Error bounds on the number of promoted electrons in H₂GeS

H₂GeS is planar (yz), with Ge–S in that order along the twofold axis z. It has Ge–H = 1.55 Å, Ge–S = 2.04 Å and ∠HGeS = 124°. Ĥ is the Coulomb Hamiltonian of 10 electrons (40 more are frozen) in 9 orbitals: 12a₁² 5b₂² 13a₁² 5b₁² 6b₂² of Hartree–Fock (RHF) in cc-pVDZ, and the span of their 4 most occupied MP2 natural virtuals. Its rounded integrals define a finite-basis problem, not the continuum one. Energies are in mEh, with totals counted from E(RHF) = −2474.024 Eh. The Fock levels are 12a₁ −696 (50% on Ge), 5b₂ −520 (55% on H), 13a₁ −452 (60% on S), 5b₁ −362 (74% on S), 6b₂ −349 (90% on S), 6b₁ 132 (68% on Ge), 14a₁ 262, 7b₂ 383 and 15a₁ 473. Percentages are uncertified weights of orbitals on sets of like atoms and, below, of vectors in excitations i → a of the RHF determinant (only the largest are listed).

ψ is the lowest of 1408 ¹A₁ states (in C₂v), and A is the number of promoted electrons, the total occupation of the orbitals that RHF leaves empty. Operators are projected on these states. Enclose ⟨A⟩ in ψ from the means E, a and standard deviations σ, Δ of Ĥ, A in trial states φ: configuration interaction truncated by excitation rank. A sharp floor under the second level may be used. Bounds are rounded outwards. Widths are taken from the printed bounds; other table entries, intermediate steps and diagnostics use unrounded values.

As an exception, ratios quoted in the text come from the printed numbers. Bounds on sin θ are rounded up, and the worst-case cos θ down.

The one-electron matrix of A has the rounded eigenvalues 0 (×5), 1 (×4). Filling the unrounded ones from either end with 5 pairs gives A₋ = 0 ≤ A ≤ A₊ = 8. The determinant is an eigenstate of A, with Δ = 0, and its σ² = 294² is 11% 5b₁ 6b₂ → 6b₁ 7b₂, 10% 13a₁ 5b₁ → 6b₁ 14a₁ and 8.5% 5b₁² → 6b₁². The second ¹A₁ level (82% 5b₁ → 6b₁), rounded down, is β = 216. A verified Cholesky factorization of Ĥ − β plus a rank-one term proves that only ψ lies below it (this step needs the whole matrix, and is not timed below).

Write ψ = φ cos θ + χ sin θ, with χ ⊥ φ. Any admixture of levels above β adds to the spread of φ's energy, so (Temple, Eckart) tan θ ≤ σ/(β − E), which for CISD is 93.20/(216 + 67.4): at worst, sin θ = 0.3125 and cos θ = 0.9499. If B ⪰ 0 has mean b in φ, Cauchy–Schwarz gives ⟨B⟩ ≥ ⟨ψ|B|φ⟩²/b ≥ (b cos θ − Δ sin θ)²/b for a positive bracket (Weinhold). Here a = 0.108 and Δ = 0.4514. For B = A the bracket is 0.108×0.9499 − 0.4514×0.3125 = −0.038, which adds nothing to A₋. For B = 8 − A the bracket is 7.892×0.9499 − 0.4514×0.3125 = 7.356, so ⟨A⟩ ≤ 8 − 7.356²/7.892 ≈ 1.15.

The same steps for each trial state, with the milliseconds taken to find it, give:
φ | dimension | ms | E | σ | a | Δ | sin θ ≤ | lower | upper
RHF | 1 | <0.1 | 0.0 | 294 | 0.000 | 0 | 0.806 | A₋ | 5.20
CISD | 73 | 0.5 | −67.4 | 93.2 | 0.108 | 0.451 | 0.313 | A₋ | 1.15
CISDT | 289 | 6 | −68.2 | 84.0 | 0.112 | 0.460 | 0.284 | A₋ | 1.00
CISDTQ | 737 | 55 | −71.4 | 19.4 | 0.128 | 0.503 | 0.0673 | 0.06 | 0.24
CISDTQ5 | 1144 | 150 | −71.5 | 12.1 | 0.129 | 0.505 | 0.0420 | 0.089 | 0.186
CISDTQ56 | 1357 | 220 | −71.6 | 1.69 | 0.129 | 0.506 | 0.00589 | 0.123 | 0.136

Every other configuration has A ≥ 1, so the RHF determinant has a weight of at least 0.864 in ψ. The width at CISDTQ56 is 10% of 0.129, the distance from RHF's 0 to the uncertified true 0.129.

Diagonalization (uncertified) gives E₀ = −71.57 and ⟨A⟩ = 0.1294, and locates the slack. For some of the trial states, the table compares the bound on sin θ that an exact E₀ would allow with the true value, and then shows what the error χ is made of and how much it changes ⟨A⟩:
φ | E − E₀ | Eckart's √((E − E₀)/(β − E₀)) | true sin θ | χ | cosine of χ and (A − a)φ | linear term, sin 2θ ⟨χ, Aφ⟩ | ⟨A⟩ − a
CISD | 4.2 | 0.13 | 0.049 | 70% quadruples | 0.29 | 0.013 | 0.021
CISDT | 3.4 | 0.11 | 0.043 | 88% quadruples | 0.27 | 0.011 | 0.018
CISDTQ | 0.13 | 0.022 | 0.0070 | 64% 5-fold excitations | 0.12 | 0.00083 | 0.0011
CISDTQ5 | 0.046 | 0.013 | 0.0039 | 96% 6-fold excitations | 0.080 | 0.00032 | 0.00040
CISDTQ56 | 0.00070 | 0.0016 | 0.00042 | 77% 7-fold excitations | 0.016 | 6.6×10⁻⁶ | 7.8×10⁻⁶

At CISDT, the bound on sin θ is 6.6 times the truth: it allows for an error only 288 above E₀, while the root-mean-square excitation is 1940. For CISDT, (A − a)φ is 92% doubles and χ mainly quadruples, and taking the two as parallel overstates the linear term 3.7-fold.

With CISDTQ56's sin θ ≤ 0.00589, other observables are bounded too:
observable | range | RHF | a | Δ | lower | upper
dipole moment μ_z, Σqz over all charges q, about the centre of nuclear charge (in D) | [−47.8, 41] | −3.78 | −3.40 | 7.57 | −3.49 | −3.30
quadrupole moment Θ_xx, ½Σq(3x² − r²) over all charges q, about the centre of nuclear charge (in ea₀²) | [−25.1, 21.3] | 2.15 | 1.82 | 6.09 | 1.75 | 1.90

Varying Ge–S, with new orbitals, CISDTQ56 gives:
Ge–S | β − E | σ | sin θ ≤ | range | a | Δ | lower | upper
1.80 Å | 356 | 1.13 | 0.00320 | [0, 8] | 0.1064 | 0.460 | 0.1035 | 0.1095
2.04 Å | 288 | 1.69 | 0.00589 | [0, 8] | 0.129 | 0.506 | 0.123 | 0.136
2.40 Å | 213 | 2.61 | 0.0123 | [0, 8] | 0.180 | 0.588 | 0.166 | 0.196
2.80 Å | 196 | 1.78 | 0.00906 | [0, 8] | 0.208 | 0.611 | 0.197 | 0.220
3.30 Å | 127 | 0.709 | 0.00559 | [0, 8] | 0.172 | 0.565 | 0.165 | 0.179

So ⟨A⟩ is higher at 2.80 Å than at any other value shown.